A sum of squares for the transverse-field Ising model on the complete graph of five sites

Each site has a spin ½ with Pauli matrices X, Y, Z, and a string is a product of these. Enclose the lowest eigenvalue E₀ of
  (a) H = Z₁Z₂ + Z₁Z₃ + Z₁Z₄ + Z₁Z₅ + Z₂Z₃ + Z₂Z₄ + Z₂Z₅ + Z₃Z₄ + Z₃Z₅ + Z₄Z₅ − 5X₁ − 5X₂ − 5X₃ − 5X₄ − 5X₅
  (b) H = 4Z₁Z₂ + 4Z₁Z₃ + 3Z₁Z₄ + 2Z₁Z₅ + 3Z₂Z₃ + 4Z₂Z₄ + 2Z₂Z₅ + 4Z₃Z₄ + 2Z₃Z₅ + 2Z₄Z₅ − 5X₁ − 5X₂ − 5X₃ − 5X₄ − 5X₅

Bounds are rounded outwards (lower ones down, upper ones up). Unless stated otherwise, percentages come from the rounded numbers as printed.

(a) Giving each term its own lowest eigenvalue, E₀ ≥ −35. The aim is to write the energy as a constant plus squares A†A, whose means cannot be negative. H is unchanged by the site permutations (1 2 3 4 5) and (1 2). Average the ground state over the group that these generate, and write ≃ between operators that then have equal means. Then H ≃ 10Z₁Z₂ − 25X₁. In A†A, two strings with real coefficients leave a cross term only if they commute, and a relative factor i reverses that. Take
  A₁ = 11 − 11X₂ + iZ₁Y₂ + iY₂Z₃ + iY₂Z₄ + iY₂Z₅
    A₁†A₁ = 246 − 242X₂ + 22Z₁Z₂ + 22Z₂Z₃ + 22Z₂Z₄ + 22Z₂Z₅ + 2Z₁Z₃ + 2Z₁Z₄ + 2Z₁Z₅ + 2Z₃Z₄ + 2Z₃Z₅ + 2Z₄Z₅ ≃ 246 − 242X₁ + 100Z₁Z₂
Let W = A₁†A₁, and compare it with the energy term by term:
operator | coefficient in W | in 10H
Z₁Z₂ | 100 | 100
X₁ | −242 | −250
1 | 246 | 0
So 10H ≃ W − 246 − 8X₁. As ⟨W⟩ ≥ 0 and no string's mean exceeds 1 in size, E₀ ≥ (−246 − 8)/10 = −127/5 = −25.4.

For an upper bound, take these blocks side by side (unnormalized, with Z = 1 on ↑):
  4|↑↑↑⟩ + 5|↑↑↓⟩ + 5|↑↓↑⟩ + 5|↑↓↓⟩ + 5|↓↑↑⟩ + 5|↓↑↓⟩ + 5|↓↓↑⟩ + 4|↓↓↓⟩ on sites 1, 3 and 4, with ⟨X₁⟩ = ⟨X₃⟩ = ⟨X₄⟩ = 90/91, ⟨Z₁⟩ = ⟨Z₃⟩ = ⟨Z₄⟩ = 0, ⟨Z₁Z₃⟩ = ⟨Z₁Z₄⟩ = ⟨Z₃Z₄⟩ = −9/91
  |↑↑⟩ + |↑↓⟩ + |↓↑⟩ + |↓↓⟩ on sites 2 and 5, with ⟨X₂⟩ = ⟨X₅⟩ = 1, ⟨Z₂⟩ = ⟨Z₅⟩ = ⟨Z₂Z₅⟩ = 0
A term's mean is the product of its parts' means in the blocks. This gives ⟨H⟩ = −9/91 − 9/91 − 9/91 − 5·(90/91) − 5 − 5·(90/91) − 5·(90/91) − 5 = −2287/91 ≤ −25.1318.

Hence −25.4 ≤ E₀ ≤ −25.1318, a gap of 1.1% of the trial energy's depth below the spectrum's mean (at 0). Numerically (uncertified) E₀ ≈ −25.3849, so the upper bound has 94% of the slack.

(b) Term by term, E₀ ≥ −55. H is unchanged by the site permutations (1 2 4 3) and (1 4). Average the ground state over the group that these generate, and write ≃ between operators that then have equal means. Then H ≃ 16Z₁Z₂ + 6Z₁Z₄ + 8Z₁Z₅ − 20X₁ − 5X₅. Take
  A₁ = 6 − 7X₂ + 2iZ₁Y₂ + iY₂Z₃ + 2iY₂Z₄ + iZ₂Y₅
    A₁†A₁ = 95 − 84X₂ + 28Z₁Z₂ + 14Z₂Z₃ + 28Z₂Z₄ − 14Y₂Y₅ + 4Z₁Z₃ + 8Z₁Z₄ + 4Z₃Z₄ ≃ 95 − 84X₁ + 64Z₁Z₂ + 22Z₁Z₄ − 14Y₁Y₅
  A₂ = 6Z₁ + 2Z₂ + 2Z₃ + 2Z₄ + 8Z₅ − 5iY₁ − 7iY₅
    A₂†A₂ = 186 + 24Z₁Z₂ + 24Z₁Z₃ + 24Z₁Z₄ + 96Z₁Z₅ − 60X₁ + 8Z₂Z₃ + 8Z₂Z₄ + 32Z₂Z₅ + 8Z₃Z₄ + 32Z₃Z₅ + 32Z₄Z₅ − 112X₅ + 70Y₁Y₅ ≃ 186 + 64Z₁Z₂ + 32Z₁Z₄ + 192Z₁Z₅ − 60X₁ − 112X₅ + 70Y₁Y₅
Let W = 5A₁†A₁ + A₂†A₂:
operator | in W | in 24H
Z₁Z₂ | 5·64 + 64 = 384 | 384
Z₁Z₄ | 5·22 + 32 = 142 | 144
Z₁Z₅ | 192 | 192
X₁ | 5·(−84) − 60 = −480 | −480
X₅ | −112 | −120
Y₁Y₅ | 5·(−14) + 70 = 0 | 0
1 | 5·95 + 186 = 661 | 0
So 24H ≃ W − 661 + 2Z₁Z₄ − 8X₅. Thus E₀ ≥ (−661 − 2 − 8)/24 = −671/24 ≥ −27.9584.

For an upper bound, start from the state with X₁ = X₂ = X₃ = X₄ = X₅ = 1. With c = cos θ and s = sin θ, U = exp(iθG/2) has U†PU = cP + i·sPG if P anticommutes with G. Apply U in turn for
  G = Z₃Y₄, c₁ = 12/13, s₁ = −5/13
  G = Y₁Z₂, c₂ = 12/13, s₂ = −5/13
  G = Y₁Z₃, c₃ = 24/25, s₃ = −7/25
  G = Y₂Z₄, c₄ = 24/25, s₄ = −7/25
Only products of the fixed strings have nonzero means in the starting state, so ⟨Z₁Z₂⟩ = s₂c₃c₄ + s₁s₃s₄ = −5/13, ⟨Z₁Z₃⟩ = c₂s₃ = −84/325, ⟨Z₁Z₄⟩ = s₁c₂s₃ = 84/845, ⟨Z₁Z₅⟩ = ⟨Z₂Z₅⟩ = ⟨Z₃Z₅⟩ = ⟨Z₄Z₅⟩ = 0, ⟨Z₂Z₃⟩ = s₁c₂s₄ = 84/845, ⟨Z₂Z₄⟩ = c₂s₄ = −84/325, ⟨Z₃Z₄⟩ = s₁ = −5/13, ⟨X₁⟩ = c₂c₃ = 288/325, ⟨X₂⟩ = c₂c₄ = 288/325, ⟨X₃⟩ = c₁c₃ = 288/325, ⟨X₄⟩ = c₁c₄ = 288/325, ⟨X₅⟩ = 1. This gives ⟨H⟩ = 4·(−5/13) + 4·(−84/325) + 3·(84/845) + 3·(84/845) + 4·(−84/325) + 4·(−5/13) − 5·(288/325) − 5·(288/325) − 5·(288/325) − 5·(288/325) − 5 ≤ −27.2712.

Hence −27.9584 ≤ E₀ ≤ −27.2712, a gap of 2.5% of the trial energy's depth below the spectrum's mean (at 0). Numerically E₀ ≈ −27.7237, so the upper bound has 66% of the slack. Of the unrounded lower bound's slack in the ground state, in shares rounded to add up, the squares in turn hold 46%, 16%, and the leftover terms 38%.